The best shape of cluster for the t–J model on the ruby lattice at n = 2/3

Spin-½ electrons move on an infinite two-dimensional lattice with sites A, B, C, D, E and F in each cell, and the operators c are projected so that no site is doubly occupied. Each cell's bonds, with the far end's cell offset in brackets, are of two types:
  α: A–B, A–F, B–C, C–D, D–E, E–F
  β: A–C(1,0), F–D(1,0), A–E(0,1), B–D(0,1), E–C(1,−1), F–B(1,−1)
Each site has four bonds.

  H = Σ_bonds [−t T_ij + J(S_i·S_j − (1/4) n_i n_j)],

with T_ij = Σ_σ (c†_iσ c_jσ + h.c.), n_i = n_i↑ + n_i↓ and S_i the spin at i. Here t = −1 and J = 1. There are n = 2/3 electrons per site, or 4 per cell, and e is the ground-state energy per site.

Which of these clusters of seven sites gives the highest lower bound on e? Sites are named by position, so B10 is site B of cell (1,0).
  (a) A01 B01 C01 A10 C11 D11 E11
  (b) A01 B01 C01 D02 B10 C11 D11
  (c) A00 B00 C00 D00 F00 E01 D10
  (d) A00 B00 C00 E01 F01 B10 D11
  (e) A00 B00 A01 F01 B10 C10 D11
  (f) A01 B01 E01 F01 E02 B10 C11
  (g) A00 B00 E01 F01 B10 C10 D11
  (h) A01 B01 F01 E02 B10 C11 D11
  (i) A00 B00 F00 D01 E01 C10 D10

Bounds are rounded outwards (lower ones down, upper ones up). Gaps come from the printed numbers.

Averaging a ground state over the lattice's symmetries keeps its energy and gives equivalent terms equal means. All sites are equivalent. So if a cluster operator h has the same total coefficient, for each type of term, as one cell of H − μ Σ n_i, then 6e − 4μ = ⟨h⟩, which is at least the lowest level λ of h over all sectors of particle number and Sᶻ. Each bound has its own best μ, and a cluster's means refer to a mixture of the lowest states of h with the right density. A cell has six α bonds and six β bonds, so with the sites numbered as listed, equal weights are:
cluster | bonds | shape | weight of a bond (α, β) | of a site
(a) | α 12 23 56 67, β 15 47 | path | 3/2, 3 | 6/7
(b) | α 12 23 67, β 16 24 57 | tree | 2, 2 | 6/7
(c) | α 12 15 23 34, β 16 57 | tree | 3/2, 3 | 6/7
(d) | α 12 23 45, β 14 56 57 67 | triangle, four dangling sites | 2, 3/2 | 6/7
(e) | α 12 34 56, β 16 45 47 57 | triangle, four dangling sites | 2, 3/2 | 6/7
(f) | α 12 14 34, β 15 17 46 57 | triangle, four dangling sites | 2, 3/2 | 6/7
(g) | α 12 34 56, β 13 16 36 45 47 57 | two triangles, 4-ring, one dangling site | 2, 1 | 6/7
(h) | α 12 13 67, β 14 16 35 37 46 57 | two triangles, 4-ring, one dangling site | 2, 1 | 6/7
(i) | α 12 13 45 67, β 15 16 24 37 56 | triangle, two 4-rings | 3/2, 6/5 | 6/7

Upper bounds come from trial states. Uncorrelated sites, filled at random, have energy −2/9. A Fermi sea with one fixed spin direction on each site (hardly any net spin) gives e ≤ −0.8888. Separate strips holding 11/12 of the bonds, in matrix-product states of bond dimension 120, give e ≤ −1.1254. A gap is the distance from a lower bound to −1.1254, relative to the energy −2/9 + 1.1254 ≈ 0.9032 gained over the uncorrelated sites.

Each bound is at its best μ. N lists the particle numbers in one optimal mixture, with uncertified probabilities.
cluster | equal weights | optimized weights | gap | N | seconds
(a) | −1.7527 | −1.7259 | 66% | 4 (0.33), 5 (0.67) | 0.4
(b) | −1.6767 | −1.6305 | 56% | 4 (0.33), 5 (0.67) | 0.5
(c) | −1.7261 | −1.6354 | 56% | 4 (0.33), 5 (0.67) | 0.6
(d) | −1.5554 | −1.5060 | 42% | 4 (0.33), 5 (0.67) | 0.5
(e) | −1.5573 | −1.4941 | 41% | 4 (0.33), 5 (0.67) | 0.5
(f) | −1.4806 | −1.3679 | 27% | 4 (0.33), 5 (0.67) | 0.6
(g) | −1.4707 | −1.4594 | 37% | 4 (0.33), 5 (0.67) | 0.4
(h) | −1.4436 | −1.3655 | 27% | 4 (0.327), 5 (0.670), others (0.003) | 0.9
(i) | −1.4431 | −1.3657 | 27% | 4 (0.38), 5 (0.57), 6 (0.05) | 0.4

Cluster (h) is best after optimization, while with equal weights (i) is best. Reweighting helps (f) most, by 0.1127.

The weights of (a), at μ = −0.18, round to
  h = 1.85 T_12 + 0.69 T_23 + 2.23 T_56 + 1.23 T_67 + 4.8 T_15 + 1.2 T_47 + 1.73 S_1·S_2 + 0.79 S_2·S_3 + 2.23 S_5·S_6 + 1.25 S_6·S_7 + 5.03 S_1·S_5 + 0.97 S_4·S_7 − 0.7 n_1 n_2 − 0.56 n_5 n_6 − 0.24 n_6 n_7 − 0.81 n_1 n_5 − 0.69 n_4 n_7 + 0.2 n_1 + 0.19 n_2 − 0.05 n_3 + 0.27 n_4 + 0.06 n_5 + 0.14 n_6 + 0.27 n_7.
With 0, 1, 2, … electrons the lowest levels are about 0.00, −5.45, −7.87, −8.99, −9.636, −9.635, −9.37, −7.75. The proved minimum gives e ≥ [−9.6358 − 0.18 × 4]/6 ≥ −1.7260. A separate certificate, not shown, has less rounded coefficients, and its own minimum over all particle numbers gives −1.7259.

For (h), at μ = −0.1, h is the sum over rows of the coefficient times the average of the operators.
operators | equal share | mean at equal shares (uncertified) | optimized coefficient, rounded
T_ij on α bonds, total 6:
  T_12 | 1/3 | −0.66 | 1.82
  T_13 | 1/3 | −0.53 | 3.22
  T_67 | 1/3 | −0.47 | 0.96
T_ij on β bonds, total 6:
  T_14 | 1/6 | −0.33 | 0.94
  T_16 | 1/6 | −0.18 | 1.43
  T_35 | 1/6 | −0.43 | 1.19
  T_37 | 1/6 | −0.25 | 1.47
  T_46 | 1/6 | −0.54 | 0.13
  T_57 | 1/6 | −0.44 | 0.84
S_i·S_j on α bonds, total 6:
  S_1·S_2 | 1/3 | −0.21 | 2.73
  S_1·S_3 | 1/3 | −0.23 | 3.46
  S_6·S_7 | 1/3 | −0.35 | −0.19
n_i n_j on α bonds, total −1.5:
  n_1 n_2 | 1/3 | 0.29 | −0.54
  n_1 n_3 | 1/3 | 0.39 | −0.85
  n_6 n_7 | 1/3 | 0.49 | −0.11
S_i·S_j on β bonds, total 6:
  S_1·S_4 | 1/6 | −0.05 | 1.44
  S_1·S_6 | 1/6 | −0.02 | 1.63
  S_3·S_5 | 1/6 | −0.03 | 1.12
  S_3·S_7 | 1/6 | −0.05 | 1.26
  S_4·S_6 | 1/6 | −0.13 | 0.11
  S_5·S_7 | 1/6 | −0.10 | 0.44
n_i n_j on β bonds, total −1.5:
  n_1 n_4 | 1/6 | 0.39 | 0.2
  n_1 n_6 | 1/6 | 0.48 | 0.51
  n_3 n_5 | 1/6 | 0.38 | −0.66
  n_3 n_7 | 1/6 | 0.46 | −0.34
  n_4 n_6 | 1/6 | 0.38 | −0.05
  n_5 n_7 | 1/6 | 0.43 | −1.16
n_i, total 0.6:
  n_1 | 1/7 | 0.67 | −0.29
  n_2 | 1/7 | 0.58 | 0.21
  n_3 | 1/7 | 0.66 | 0.18
  n_4 | 1/7 | 0.63 | −0.08
  n_5 | 1/7 | 0.66 | 1.38
  n_6 | 1/7 | 0.73 | −1.14
  n_7 | 1/7 | 0.74 | 0.34
The levels are about 0.00, −4.53, −7.16, −7.800, −7.798, −7.795, −7.57, −6.75. The proved minimum gives e ≥ [−7.8002 − 0.1 × 4]/6 = −1.3667. A separate certificate with less rounded coefficients gives −1.3655. Equal weights let ⟨T_16⟩ exceed ⟨T_46⟩ by 0.36, and the optimum brings both to about −0.37.

The gap 0.2401 of (h) splits among the terms of H by the difference of their uncertified means:
term | coefficient per site | mean in the bound | in the best trial state | part of the gap
T_ij on α bonds | 1 | −0.535 | −0.313 | 0.222
T_ij on β bonds | 1 | −0.373 | −0.447 | −0.074
S_i·S_j on α bonds | 1 | −0.205 | −0.138 | 0.067
n_i n_j on α bonds | −0.25 | 0.384 | 0.426 | −0.011
S_i·S_j on β bonds | 1 | −0.056 | −0.024 | 0.032
n_i n_j on β bonds | −0.25 | 0.404 | 0.389 | 0.004

Two shapes can share H, each adding its own λ. Pairing (h) with (f) gives −1.3626 and with (i) −1.3651, and pairing it with (a), (b), (c), (d), (e) or (g) gains nothing at this precision.

Result: −1.3626 ≤ e ≤ −1.1254, a gap of 26%. The lower bound comes from pairing (h) with (f), by a separate certificate that is not shown. The best mean-field energy found, −0.8888, is too high by 0.2366 to 0.4738.

With J set to zero, the optimized bounds become (a) −1.1560, (b) −1.1136, (c) −1.1236, (d) −1.0803, (e) −1.0356, (f) −0.9945, (g) −0.9919, (h) −0.9617 and (i) −0.9545, so now (i) is best.